A one-dimensional complex A₂B₂C with contact forces

The real line holds two bosons A of mass 5 and charge −1, two bosons B of mass 5 and charge 1 and one particle C of mass 9 and charge 1. H = Σpᵢ²/2mᵢ + Σgᵢⱼδ(xᵢ − xⱼ) over ten pairs (ħ = 1), with the charges' products g(AA) = 1, g(AB) = −1, g(AC) = −1, g(BB) = 1 and g(BC) = 1. Is A₂B₂C stable, and where is the bottom E of its spectrum?

Decimal bounds are rounded outwards (lower ones down, upper ones up). Percentages come from the printed bounds.

A pair of reduced mass μ has the cusp exp(−κ|x|), with κ = −μg: κ(AA) = −1 × 5/2 = −5/2, κ(AB) = 1 × 5/2 = 5/2, κ(AC) = 1 × 45/14 = 45/14, κ(BB) = −1 × 5/2 = −5/2 and κ(BC) = −1 × 45/14 = −45/14. So AB is bound at −½ × 5/2 × 1 = −5/4 and AC is bound at −½ × 45/14 × 1 = −45/28.

Hall–Post: the internal kinetic energy is the sum of the pairs' relative ones with weights (mᵢ + mⱼ)/29, and each weight divides that pair's energy. Dropping the AA, BB and BC repulsion leaves E ≥ −4 × (5/4)/(10/29) − 2 × (45/28)/(14/29) = −4147/196 ≥ −21.1582.

Barta: E is at least the least Hψ/ψ of any positive ψ. The product ψ of the ten cusps cancels every δ, and decays in each gap at the rate a = Σκ of the pairs spanning it. With vᵢ = −∂ᵢ ln ψ/mᵢ, the 16 orderings up to reflection have
ordering | a | v | Hψ/ψ = −Σ½mv²
AABBC | 40/7, 115/7, 40/7, 0 | −8/7, −15/7, 15/7, 8/7, 0 | −1445/49
AABCB | 40/7, 115/7, 40/7, −5/7 | −8/7, −15/7, 15/7, 5/7, −1/7 | −200/7
AACBB | 40/7, 115/7, 25/7, −5/7 | −8/7, −15/7, 10/7, 6/7, −1/7 | −1265/49
ABABC | 40/7, 0, 40/7, 0 | −8/7, 8/7, −8/7, 8/7, 0 | −640/49
ABACB | 40/7, 0, 40/7, −5/7 | −8/7, 8/7, −8/7, 5/7, −1/7 | −85/7
ABBAC | 40/7, 0, −5/7, 0 | −8/7, 8/7, 1/7, −1/7, 0 | −325/49
ABBCA | 40/7, 0, −5/7, 40/7 | −8/7, 8/7, 1/7, −5/7, 8/7 | −85/7
ABCAB | 40/7, 0, 0, −5/7 | −8/7, 8/7, 0, 1/7, −1/7 | −325/49
ABCBA | 40/7, 0, 0, 40/7 | −8/7, 8/7, 0, −8/7, 8/7 | −640/49
ACABB | 40/7, −5/7, 25/7, −5/7 | −8/7, 5/7, −6/7, 6/7, −1/7 | −65/7
ACBAB | 40/7, −5/7, 0, −5/7 | −8/7, 5/7, −1/7, 1/7, −1/7 | −40/7
BAABC | −5/7, 0, 40/7, 0 | 1/7, −1/7, −8/7, 8/7, 0 | −325/49
BAACB | −5/7, 0, 40/7, −5/7 | 1/7, −1/7, −8/7, 5/7, −1/7 | −40/7
BABAC | −5/7, 0, −5/7, 0 | 1/7, −1/7, 1/7, −1/7, 0 | −10/49
BACAB | −5/7, 0, 0, −5/7 | 1/7, −1/7, 0, 1/7, −1/7 | −10/49
BBAAC | −5/7, 25/7, −5/7, 0 | 1/7, −6/7, 6/7, −1/7, 0 | −185/49
The least value, in AABBC, proves E ≥ −1445/49 ≥ −29.4898. The rate between AC and AB₂ is −5/7, so ψ is not normalizable and is no trial state.

The v need not be a gradient. Squaring ∂ᵢ + mᵢvᵢ proves E ≥ −max Σ½mv² whenever the separation speeds of two neighbours, before and after their exchange, add up to at least −2g: −2 for AA, 2 for AB, 2 for AC, −2 for BB and −2 for BC. The optimum rounds to this, with v reversed and negated in mirror images.
ordering | v | Σ½mv²
AABBC | −0.1, −1.09, 1.09, 0.1, 0 | 5.9905
AABCB | −0.06, −1.06, 1.12, 0, 0 | 5.954
AACBB | −0.17, −1.17, 0.74, 0, 0 | 5.9587
ABABC | −0.98, −0.02, −0.19, 1.18, 0.02 | 5.97505
ABACB | −1.04, −0.14, −0.32, 0.82, 0 | 6.0348
ABBAC | −1.03, 0.39, −0.61, 0.02, 0.67 | 5.9838
ABBCA | −0.78, 0.78, 0, −0.48, 0.87 | 5.97105
ABCAB | −0.76, 0.76, −0.57, 0.29, 0.75 | 5.96655
ABCBA | −0.77, 0.77, 0, −0.77, 0.77 | 5.929
ACABB | −1.04, −0.1, −0.01, 1.12, 0.12 | 5.92125
ACBAB | −1.11, 0.2, −0.47, 0.4, 0.84 | 5.9765
BAABC | −0.74, 0.3, −0.7, 1.12, 0 | 5.955
BAACB | −0.85, 0.25, −0.75, 0.76, 0 | 5.96795
BABAC | −1.02, −0.44, −0.08, 0.1, 0.79 | 5.93445
BACAB | −0.97, −0.49, 0, 0.49, 0.97 | 5.905
BBAAC | −0.1, −1.09, 0.55, −0.45, 0.61 | 5.9322
In ABCAB, for instance, AB has 1.52 + 0.48 = 2 with BACAB, BC has −1.33 − 0.67 = −2 with ACBAB, CA has 0.86 + 1.14 = 2 with ABACB and AB has 0.46 + 1.54 = 2 with ABCBA. Hence E ≥ −6.0348.

For an upper bound, let the rate in a gap depend freely on the two groups that it separates: a = 5.2 for A–AB₂C, 2.3 for B–A₂BC, 3.5 for C–A₂B₂, 12.9 for A₂–B₂C, 3.3 for AB–ABC, 3 for AC–AB₂, 6 for B₂–A₂C and 7.5 for BC–A₂B.
ordering | probability, rounded to sum to 1 | v | Σ½mv² | contacts Σga
AABBC | 0.0071 | −1.04, −1.54, 1.08, 0.8, 7/18 | 13.83 | 5.2 − 12.9 + 7.5 + 3.5 = 3.3
AABCB | 0.0107 | −1.04, −1.54, 1.08, 26/45, 0.46 | 13.58 | 5.2 − 12.9 + 7.5 + 2.3 = 2.1
AACBB | 0.0134 | −1.04, −1.54, 23/30, 0.74, 0.46 | 13.18 | 5.2 − 12.9 + 6 + 2.3 = 0.6
ABABC | 0.0275 | −1.04, 0.38, −0.84, 0.8, 7/18 | 7.110 | −5.2 − 3.3 − 7.5 + 3.5 = −12.5
ABACB | 0.0419 | −1.04, 0.38, −0.84, 26/45, 0.46 | 6.860 | −5.2 − 3.3 − 7.5 + 2.3 = −13.7
ABBAC | 0.0688 | −1.04, 0.38, 0.06, −0.1, 7/18 | 3.780 | −5.2 + 3.3 − 3 − 3.5 = −8.4
ABBCA | 0.0463 | −1.04, 0.38, 0.06, −11/45, 1.04 | 6.047 | −5.2 + 3.3 + 3 − 5.2 = −4.1
ABCAB | 0.0952 | −1.04, 0.38, 0, 0.2, 0.46 | 3.694 | −5.2 + 3.3 − 3.3 − 2.3 = −7.5
ABCBA | 0.0211 | −1.04, 0.38, 0, −0.38, 1.04 | 6.130 | −5.2 + 3.3 + 3.3 − 5.2 = −3.8
ACABB | 0.0576 | −1.04, 11/45, −0.6, 0.74, 0.46 | 5.771 | −5.2 − 3 − 6 + 2.3 = −11.9
ACBAB | 0.1047 | −1.04, 11/45, −0.06, 0.2, 0.46 | 3.611 | −5.2 + 3 − 3.3 − 2.3 = −7.8
BAABC | 0.0622 | −0.46, −0.2, −0.84, 0.8, 7/18 | 4.674 | −2.3 + 3.3 − 7.5 + 3.5 = −3
BAACB | 0.0947 | −0.46, −0.2, −0.84, 26/45, 0.46 | 4.424 | −2.3 + 3.3 − 7.5 + 2.3 = −4.2
BABAC | 0.1556 | −0.46, −0.2, 0.06, −0.1, 7/18 | 1.344 | −2.3 − 3.3 − 3 − 3.5 = −12.1
BACAB | 0.1076 | −0.46, −0.2, 0, 0.2, 0.46 | 1.258 | −2.3 − 3.3 − 3.3 − 2.3 = −11.2
BBAAC | 0.0856 | −0.46, −0.74, 0.6, −0.1, 7/18 | 3.504 | 2.3 − 6 + 3 − 3.5 = −4.2
The unrounded entries give E ≤ −3.9722, and sums of 3, 8 and 24 such functions, with identical particles told apart and then symmetrized, give −4.0709, −4.2520 and −4.3983 (2.9 s).

Against E ≤ −4.3983, relative gaps are 381% for Hall–Post, 570% for Barta and 36% for the unrounded v, whose bound is −5.9659 (30 ms). Dropping the AA repulsion lowers that to −7.400. Dropping the BB repulsion lowers that to −6.944. Dropping the BC repulsion lowers that to −7.739.

The same bound on the fragments gives thresholds of at least −4.5111 for B + A₂BC, at least −3.9354 for C + A₂B₂, at least −3.9100 for AB + ABC, at least −3.8295 for AC + AB₂, at least −3.4137 for A + AB₂C, at least −2.6183 for B₂ + A₂C, at least −2.2223 for BC + A₂B and 0 for A₂ + B₂C. The upper bound is not below the value for B + A₂BC, so stability is left open.